Exactly solvable pieces for the spin-1 Heisenberg model on the bilayer Shastry–Sutherland lattice, J = (1/2, 2/3, −1)

Spins 1 sit on the infinite bilayer Shastry–Sutherland lattice. Its 2D cell has eight sites (A1 to A8), and A2(0,1) is A2 shifted by (0,1) cells. Each cell's 24 bonds form three symmetry classes:
class 1, J₁ = 1/2: A1–A2, A1–A2(0,1), A1–A3, A1–A3(−1,0), A2–A4, A2–A4(−1,0), A3–A4, A3–A4(0,1), A5–A6, A5–A6(1,0), A5–A8, A5–A8(0,−1), A6–A7, A6–A7(0,−1), A7–A8, A7–A8(−1,0) (in a layer, making separate nets)
class 2, J₂ = 2/3: A1–A4(−1,1), A2–A3, A5–A7(1,−1), A6–A8 (in a layer, making dimers)
class 3, J₃ = −1: A1–A7, A2–A6, A3–A8, A4–A5 (rungs, making dimers)
H = Σ J Sᵢ·Sⱼ counts each bond once, with ħ = 1. Bound the ground-state energy per site, e.

Decimal bounds are rounded outwards (lower ones down, upper ones up). Gaps and percentages come from the printed numbers.

Let cₖ be the mean of ⟨S·S⟩ over class k. The classes have 2, 1/2 and 1/2 bonds per site, so e = c₁ + (1/3)c₂ − (1/2)c₃. An operator inequality on a small piece, averaged over its symmetry copies, constrains c₁, c₂ and c₃ in any state. Minimizing e under such constraints gives a lower bound. A piece's sites are numbered as listed, and a sum of spins shares its letter with its quantum number.

Single bonds allow −2 ≤ c₁, c₂, c₃ ≤ 1, so e ≥ −19/6, with the optimum c = (−2, −2, 1).

Stars.
(a) On the four-arm star {A1, A2, A3, A2(0,1), A4(−1,1)}, K = S₂+S₃+S₄+S₅ and T = S₁+K give S₁·K = (1/2)T(T+1) − (1/2)K(K+1) − 1, with minimum −5 at (K, T) = (4, 3) (next −4 at (3, 2), then −3 at (2, 1)). Its bonds 1–2, 1–3, 1–4 (class 1) and 1–5 (class 2) give 3c₁ + c₂ ≥ −5, which the last optimum's −8 violates.
By c₃ ≤ 1 and (a), e = (1/2)(−c₃) + (1/3)(3c₁ + c₂) ≥ −1/2 − 5/3 = −13/6, now at c = (−1, −2, 1).

Simplices.
(b) On the triangle {A1, A2, A3}, T = S₁+S₂+S₃ gives S₁·S₂ + S₁·S₃ + S₂·S₃ = (1/2)T(T+1) − 3, with minimum −3 at T = 0 (next −2 at 1, then 0 at 2). Its bonds 1–2, 1–3 (class 1) and 2–3 (class 2) give 2c₁ + c₂ ≥ −3, which the last optimum's −4 violates.
The new optimum also rests on a piece of an earlier kind.
(c) The four-arm star {A1, A2, A3, A2(0,1), A3(−1,0)} has the levels of (a). Its four bonds of class 1 give 4c₁ ≥ −5, which the last optimum's −4 satisfies.
By c₃ ≤ 1, (c) and (b), e = (1/2)(−c₃) + (1/12)(4c₁) + (1/3)(2c₁ + c₂) ≥ −1/2 − 5/12 − 1 = −23/12, now at c = (−5/4, −1/2, 1).

Complete multipartite pieces gain nothing, as c = (−5/4, −1/2, 1) still satisfies all 3 inequalities kept for these pieces, which aren't listed here.

Pieces with weighted inner bonds.
(d) On the 6-site piece {A1, A2, A3, A4(−1,1), A2(0,1), A3(−1,0)}, K = S₂+S₃, L = S₅+S₆, M = S₄+L, N = K+M and T = S₁+N give 2S₁·N + S₄·L + S₂·S₃ = T(T+1) − N(N+1) + (1/2)M(M+1) − (1/2)L(L+1) + (1/2)K(K+1) − 5, with minimum −10 at (K, L, M, N, T) = (1, 2, 1, 2, 1), (1, 2, 2, 3, 2), (2, 2, 1, 3, 2) and (2, 2, 2, 4, 3) (next −9). Its bonds 1–2, 1–3, 1–5, 1–6, 4–5, 4–6 (class 1) and 1–4, 2–3 (class 2), counted with their weights, give 10c₁ + 3c₂ ≥ −10, which the last optimum's −14 violates.
(e) On the 6-site piece {A1, A2, A3, A4(−1,1), A2(0,1), A3(−1,0)}, K = S₂+S₃, L = S₅+S₆, M = S₄+L, N = K+M and T = S₁+N give 2S₁·N + S₄·L + 2S₂·S₃ = T(T+1) − N(N+1) + (1/2)M(M+1) − (1/2)L(L+1) + K(K+1) − 7, with minimum −11 at (K, L, M, N, T) = (0, 2, 1, 1, 0), (0, 2, 2, 2, 1), (1, 2, 1, 2, 1) and (1, 2, 2, 3, 2) (next −10 at (0, 2, 3, 3, 2) and (1, 2, 3, 4, 3)). Its bonds 1–2, 1–3, 1–5, 1–6, 4–5, 4–6 (class 1) and 1–4, 2–3 (class 2), counted with their weights, give 10c₁ + 4c₂ ≥ −11, which the last optimum's −29/2 violates.
By c₃ ≤ 1, (d) and (e), e = (1/2)(−c₃) + (1/15)(10c₁ + 3c₂) + (1/30)(10c₁ + 4c₂) ≥ −1/2 − 2/3 − 11/30 = −23/15, now at c = (−7/10, −1, 1).

Trial states give upper bounds.
Point the spins in a plane, with A1 at 0°, A2 at 135°, A3 at 225°, A4 at 0°, A5 at 0°, A6 at 135°, A7 at 0°, A8 at 225°, and turn them by 0° and 90° per cell along the two axes. Then c₁ = cos 135°, c₂ = cos 90° and c₃ = cos 0°, so e ≤ −1.2071.
Put A2, A3, A6 and A8 down and A1, A4, A5 and A7 up in every cell. Then 16 of 16, 0 of 4 and 0 of 4 bonds are antiparallel, so c = (−1, 1, 1) and e ≤ −7/6 < −1.1666.
On each antiparallel bond, with i up and j down, now apply exp(−2iθ SˣᵢSʸⱼ), and write s = sin θ, u = cos θ. These gates commute, and a partner of spin S shortens a site's mean spin by u^(2S). Summing 2S over a site's partners gives m = 8. With g = uᵐ⁻¹, a gated bond's ⟨S·S⟩ is multiplied by gᵢgⱼ + s(gᵢ + gⱼ), and any other's by u^(2S) for each partner that its ends don't share:
  c₁ = −u¹⁴ − 2su⁷
  c₂ = u⁸
  c₃ = u¹⁶
At s = 0.1, c ≈ (−1.1252, 0.9606, 0.9227) and e ≤ −1.2663.

Each row keeps the pieces above it, except in the last column. Gaps run from the exact fractions above to the −1.2663 of the gated state, relative to its magnitude.
pieces added | inequalities kept for these pieces (the strongest for each left side) | e ≥ | gap | e ≥ from these and single bonds
single bonds | 6 | −3.1667 | 150% | −3.1667
stars | 13 | −2.1667 | 71% | −2.1667
simplices | 1 | −1.9167 | 51% | −2.1667
complete multipartite pieces | 3 | −1.9167 | 51% | −2.6667
pieces with weighted inner bonds | 90 | −1.5334 | 21% | −1.5334
The last column also rests on:
  4c₁ ≥ −6, from equal weights on the square {A1, A4, A2, A3} (opposite corners first)
  for simplices, e = (1/3)c₁ + (1/2)(−c₃) + (1/3)(2c₁ + c₂) ≥ −2/3 − 1/2 − 1 = −13/6
  for complete multipartite pieces, e = (1/3)c₂ + (1/2)(−c₃) + (1/4)(4c₁) ≥ −2/3 − 1/2 − 3/2 = −8/3
Of the inequalities kept in all rows together, 101 aren't printed above, as no bound in the table needs them.

So −1.5334 ≤ e ≤ −1.2663. The gated state leaves slack 0.0773 in c₃ ≤ 1, 1.6298 in (d) and 3.5904 in (e). Multiplied by 1/2, 1/15 and 1/30, that is 14%, 41% and 45% of the gap of 0.2671. With e ≤ −1.2663, single bonds and the lettered inequalities force −1.250 ≤ c₁ ≤ −0.099; c₃ ≥ 0.465.

Varying J₂ alone also uses:
  4c₁ + 3c₂ ≥ −6, from weights 3 (3–4) and 1 (1–3, 1–4, 2–3, 2–4) on the braced square {A1, A4, A2, A3}
  8c₁ + c₂ ≥ −9, from weights 2 (1–2, 1–3, 1–4, 1–5) and 1 (4–5) on the 5-site piece {A1, A2(0,1), A3(−1,0), A2, A3}
  7c₁ + 4c₂ ≥ −9, from weights 2 (1–2, 1–3, 1–4, 1–5, 4–5) and 1 (2–3) on the bow tie {A1, A2(0,1), A4(−1,1), A2, A3}
The bound is then a broken line:
J₂ | optimal c | e ≥
0 to 1/4 | (−5/4, 1, 1) | −7/4 + (1/2)J₂
1/4 to 3/5 | (−17/14, 5/7, 1) | −12/7 + (5/14)J₂
3/5 to 4/5 | (−7/10, −1, 1) | −6/5 − (1/2)J₂
4/5 to 8/7 | (−2/3, −13/12, 1) | −7/6 − (13/24)J₂
8/7 to 3/2 | (−3/5, −6/5, 1) | −11/10 − (3/5)J₂
3/2 to 2 | (0, −2, 1) | −1/2 − J₂